Onsager's lower bound for Es⁶⁹⁺

Es⁶⁹⁺ (zinc-like einsteinium) has 30 electrons and a fixed nucleus, with H = Σᵢ(−½∇ᵢ² − 99/rᵢ) + W (continuum, nonrelativistic, atomic units), where W sums 1/rᵢⱼ over 435 pairs. Bound its lowest energy E by replacing W with a one-electron potential.

Bounds are rounded outwards (lower ones down, upper ones up). Gaps and percentages come from the printed numbers.

The Hartree–Fock determinant [Ar] 3d¹⁰ 4s² ¹S gives E ≤ −26217. Its repulsion, 3564, is a spherical Hartree energy of 3875 less X = 311 for exchange and self-interaction. Dropping W leaves hydrogenic shells with 2, 8, 18 and 2 electrons, so E ≥ −99²(2/2 + 8/8 + 18/18 + 2/32) ≥ −30016.

Smear each electron into a unit cloud ∝ exp(−|x − xᵢ|²/s²). By Newton's theorem two clouds repel by at most 1/rᵢⱼ, and the 30 clouds minus any screening charge σ have positive Coulomb energy, a square that we drop. If σ is a sum of Gaussians with charges q and radii a,

W ≥ Σᵢu(rᵢ) − D,  u(r) = Σq erf(r/√(a² + s²))/r − 1/(√(2π)s),  D = ΣΣqq′/√(π(a² + a′²)).

The electrons are now independent, so E is at least the sum of the 30 lowest levels of −½∇² − 99/r + u, less D. One Gaussian, with q = 27.7, a = 0.088 and s = 0.03, makes u = 27.7 erf(r/√0.008644)/r − 1/(0.03√(2π)) and D = 27.7²/(0.088√(2π)) ≤ 3478.46. Sturm counts bound the levels from below, per electron: 1s² −4581.50, 2s² −948.31, 2p⁶ −936.51, 3s² −363.86, 3p⁶ −353.95, 3d¹⁰ −330.84, 4s² −198.59, so E ≥ −23235.68 − 3478.46 ≥ −26715.

Mean radii run from 0.015 to 0.29, so let each electron take, at each r, the allowed s that makes u largest. Each row refits the parameters (the first four rows start from the later ones), and its gap is measured from −26217.

Gaussians in σ | total charge | allowed widths | E ≥ | gap | gap/X | seconds
1 | 27.7 | 0.03 | −26715 | 498 | 1.60 | 1
4 | 29.92 | 0.027 | −26657 | 440 | 1.41 | 0.9
4 | 30.06 | 0.018, 0.043 | −26559 | 342 | 1.10 | 1
4 | 30 | 0.015, 0.028, 0.053 | −26536 | 319 | 1.03 | 1
1 | 26.8 | all | −26625 | 408 | 1.31 | 0.6
2 | 29.4 | all | −26514 | 297 | 0.955 | 0.7
3 | 29.4 | all | −26507 | 290 | 0.932 | 2
4 | 29.9 | all | −26506 | 289 | 0.929 | 4

Of the first row's gap, more Gaussians alone remove 12%, free widths alone 18%, and both 42%.

With the single width 0.027, (q, a) = (0.92, 0.028), (5.9, 0.043), (19.1, 0.11), (4, 0.2) gives D ≤ 3589.11 and, per electron, the lower bounds 1s² −4552.75, 2s² −942.65, 2p⁶ −926.51, 3s² −360.54, 3p⁶ −350.90, 3d¹⁰ −330.27, 4s² −193.97, so E ≥ −23066.98 − 3589.11 ≥ −26657.

The last row's (q, a) = (1.5, 0.014), (6.1, 0.041), (17.4, 0.11), (4.9, 0.21) gives D ≤ 3696.81 (the unrounded sum of self-energies near 64.1, 362, 1098, 45.6 and cross terms near 238, 266, 39.4, 1020, 158, 406). At a few radii, with one term for each Gaussian and the smeared electron's self-energy last, adding the terms as rounded:

r | best s | u(r) | screened charge 99 − ru
0.01 | 0.011 | 86 + 159 + 177 + 26 − 36 = 412 | 94.9
0.02 | 0.013 | 65 + 149 + 175 + 26 − 31 = 384 | 91.3
0.05 | 0.022 | 29.8 + 106.3 + 164.1 + 25.7 − 18.1 = 307.8 | 83.6
0.1 | 0.037 | 15.0 + 60.4 + 135.2 + 24.1 − 10.8 = 223.9 | 76.6
0.2 | 0.071 | 7.5 + 30.5 + 84.3 + 19.6 − 5.6 = 136.3 | 71.7
0.5 | 0.22 | 3.00 + 12.18 + 34.66 + 9.60 − 1.81 = 57.63 | 70.2

Its lowest levels, beside those of the bare nucleus:

subshell | electrons | −99²/2n² | level ≥ | running sum
1s | 2 | −4901 | −4503.23 | −9006.46
2s | 2 | −1225 | −935.39 | −10877.24
2p | 6 | −1225 | −915.29 | −16368.98
3s | 2 | −545 | −355.88 | −17080.74
3p | 6 | −545 | −346.20 | −19157.94
3d | 10 | −545 | −328.18 | −22439.74
4s | 2 | −306 | −184.69 | −22809.12

So E ≥ −22809.12 − 3696.81 ≥ −26506, and the gap of 289 is 1.1% of the upper bound's size and 8.1% of the repulsion. Deleting each Gaussian in turn, without refitting, costs 59, 385, 1129 and 46.

Evaluating each step in the determinant splits the gap (uncertified):

source | first row | last row
smearing | 247.5 | 129.4
square: clouds about their mean | 191.7 | 157.7
square: that mean minus σ | 52.1 | 0.2
the rest: orbital relaxation, mesh and rounding | 6.7 | 1.7

The hole energy, u minus the potential of σ, stands in for exchange. Per electron:

orbital | ⟨r⟩ | s there | exchange | hole energy | ratio
1s | 0.015 | 0.012 | −34.8 | −52.8 | 1.5
2s | 0.063 | 0.026 | −14.4 | −25.0 | 1.7
2p | 0.054 | 0.023 | −14.3 | −27.8 | 1.9
3s | 0.15 | 0.052 | −7.03 | −12.8 | 1.8
3p | 0.15 | 0.052 | −6.83 | −13.6 | 2.0
3d | 0.13 | 0.045 | −6.71 | −14.6 | 2.2
4s | 0.29 | 0.11 | −2.34 | −6.33 | 2.7

Summed over the determinant's electrons, hole energies overshoot exchange by 36, 102, 131 and 8.0 in shells n = 1, 2, 3 and 4. The gap is 1.6 times the 4s orbital's binding energy, 182.